An acceptor in a cubic valence band under uniaxial strain

The Luttinger parameters are γ₁ = 1, γ₂ = 0.2 and γ₃ = 0.35. With spin-3/2 matrices J, in effective atomic units, H = 0.75p² − 0.2Σ_a p_a²J_a² − 0.35Σ_(a<b) p_ap_b(J_aJ_b + J_bJ_a) − 0.25J_z² − 1/r. Enclose E, the lowest level with F_z = L_z + J_z ≡ 1/2 mod 4 and odd parity, in the 3D continuum.

Bounds, including intermediate ones, are rounded outwards (lower ones down, upper ones up), and each ε up to which W ≥ 0 is proved is rounded down; even an exact value may get a small safety margin. Gaps and percentages come from the printed numbers.

The bands' inverse masses are 0.6 and 1.4 along [001], and 0.3 and 1.7 along [111]. At p = 0 the states J_z = 3/2, 1/2, −1/2, −3/2 have energies −0.5625, −0.0625, −0.0625 and −0.5625, so the lowest edge is E₀ = −0.5625. The kinetic energy is ½p·Gp for a 12×12 matrix G, whose symmetric choice has eigenvalues −0.1850 (×4), 1.135 (×4), 1.65 (×2) and 2.45 (×2). The momenta commute, so 0.05iε_abc J_c + 0.2iε_abc J_c³ can be added to G_ab for free, which makes them 0.3 (×8), 1.2 (×2) and 3.6 (×2).

The kinetic energy is at least 0.1495p², and the sector's lowest Coulomb level has n = 2, so E ≥ −1/(2·0.299·2²) − 0.5625 ≥ −0.9806. From above, the trial function r e^(−λr) with nℓ, m, spin = 2p, −1, 3/2 has ⟨H⟩ = 0.54λ² − 0.5λ − 0.5625, and λ = 0.46 gives E ≤ −0.6782.

To prove E ≥ ε, show that H − ε has no negative eigenvalue. For a share t of the kinetic energy, write H − ε = [t(p² + λ²)/2 − 1/r] + W. The bracket is diagonal in the Sturmians, which are Coulomb functions with the common exponent λ and ⟨1/r⟩ = 1. Its entries are tλn − 1, with n = radial nodes + ℓ + 1, so only the first few are negative. W is a sum of squares ‖Xψ‖². Projecting each Xψ on a few Sturmians can only lower it, and leaves a finite matrix (Bazley–Fox).

Now every square is projected on n ≤ N + 1 and ℓ ≤ max ℓ + 1. The upper bound is Rayleigh–Ritz's on n ≤ N, with its own λ, and both are checked in interval arithmetic.
N | max ℓ | functions | λ | t | lower | upper | gap/binding | seconds, given λ
2 | 1 | 3 | 1.2 | 0.28 | −0.765 | −0.686 | 0.51 | 0.04
3 | 2 | 6 | 1.1 | 0.28 | −0.739 | −0.694 | 0.29 | 0.06
4 | 3 | 16 | 1.1 | 0.26 | −0.7238 | −0.7104 | 0.087 | 0.06
6 | 5 | 47 | 1.1 | 0.25 | −0.7178 | −0.71552 | 0.015 | 0.05
8 | 6 | 89 | 1.5 | 0.13 | −0.71668 | −0.71609 | 0.0038 | 0.07
11 | 7 | 212 | 1.5 | 0.13 | −0.716414 | −0.716325 | 5.8e-4 | 0.1
15 | 8 | 356 | 2 | 0.076 | −0.716370 | −0.7163503 | 1.3e-4 | 0.4
19 | 9 | 690 | 2 | 0.076 | −0.7163590 | −0.7163562 | 1.8e-5 | 1
The binding energy obeys 0.1538562 ≤ E₀ − E ≤ 0.1538590, and relative gaps use its lower end. The earlier lower bound falls short of the best upper one by 172% (G's least eigenvalue).

At N = 11 and ε = −0.716414, W = ½p·(G − 0.13)p + diag(0.007664, 0.507664, 0.507664, 0.007664).

Keeping only the lowest angular momenta, at N = 11 and the same λ, with t searched afresh:
max ℓ | its weight in ψ at N = 19 (uncertified) | lower | upper
1 | 0.9523 | −0.762 | −0.696
3 | 0.0465 | −0.7189 | −0.7152
5 | 0.0011 | −0.71649 | −0.71623

At N = 11 and λ = 1.5, a small t leaves more Sturmians with tλn < 1, and a large t makes W ≥ 0 fail sooner:
t | 1/(tλ) | W ≥ 0 is proved up to ε = | lower
0.01 | 66.7 | −0.5738 | none found
0.03 | 22.2 | −0.5963 | none found
0.07 | 9.52 | −0.6413 | −0.716441
0.13 | 5.13 | −0.7088 | −0.716414
0.21 | 3.17 | −0.7988 | −0.7988

The best Ritz function's moments (uncertified), with the first trial's in brackets, are ⟨1/r⟩ ≈ 0.403 (0.230), ⟨r⟩ ≈ 3.40 (5.43), ⟨p²⟩ ≈ 0.733 (0.212), ⟨J_z⟩ ≈ 1.36 (1.50) and ⟨J_z²⟩ ≈ 2.06 (2.25).

Other levels, bounded the same way:
sector | level | lower | upper | level − E ≥ | ≤
F_z ≡ 3/2 mod 4, even | 1 | −1.26291 | −1.26236 | −0.54656 | −0.54600
F_z ≡ 1/2 mod 4, even | 1 | −0.9282 | −0.9267 | −0.2119 | −0.2103
F_z ≡ 3/2 mod 4, odd | 1 | −0.75806 | −0.75804 | −0.04171 | −0.04168

Varying the coefficient of J_z²:
coefficient of J_z² | E₀ | binding at least | at most
0 | 0 | 0.29603 | 0.29608
−0.125 | −9/32 | 0.19607 | 0.19611
−0.25 | −0.5625 | 0.15385 | 0.15386
−0.5 | −1.125 | 0.13214 | 0.13215
−1 | −2.25 | 0.12412 | 0.12413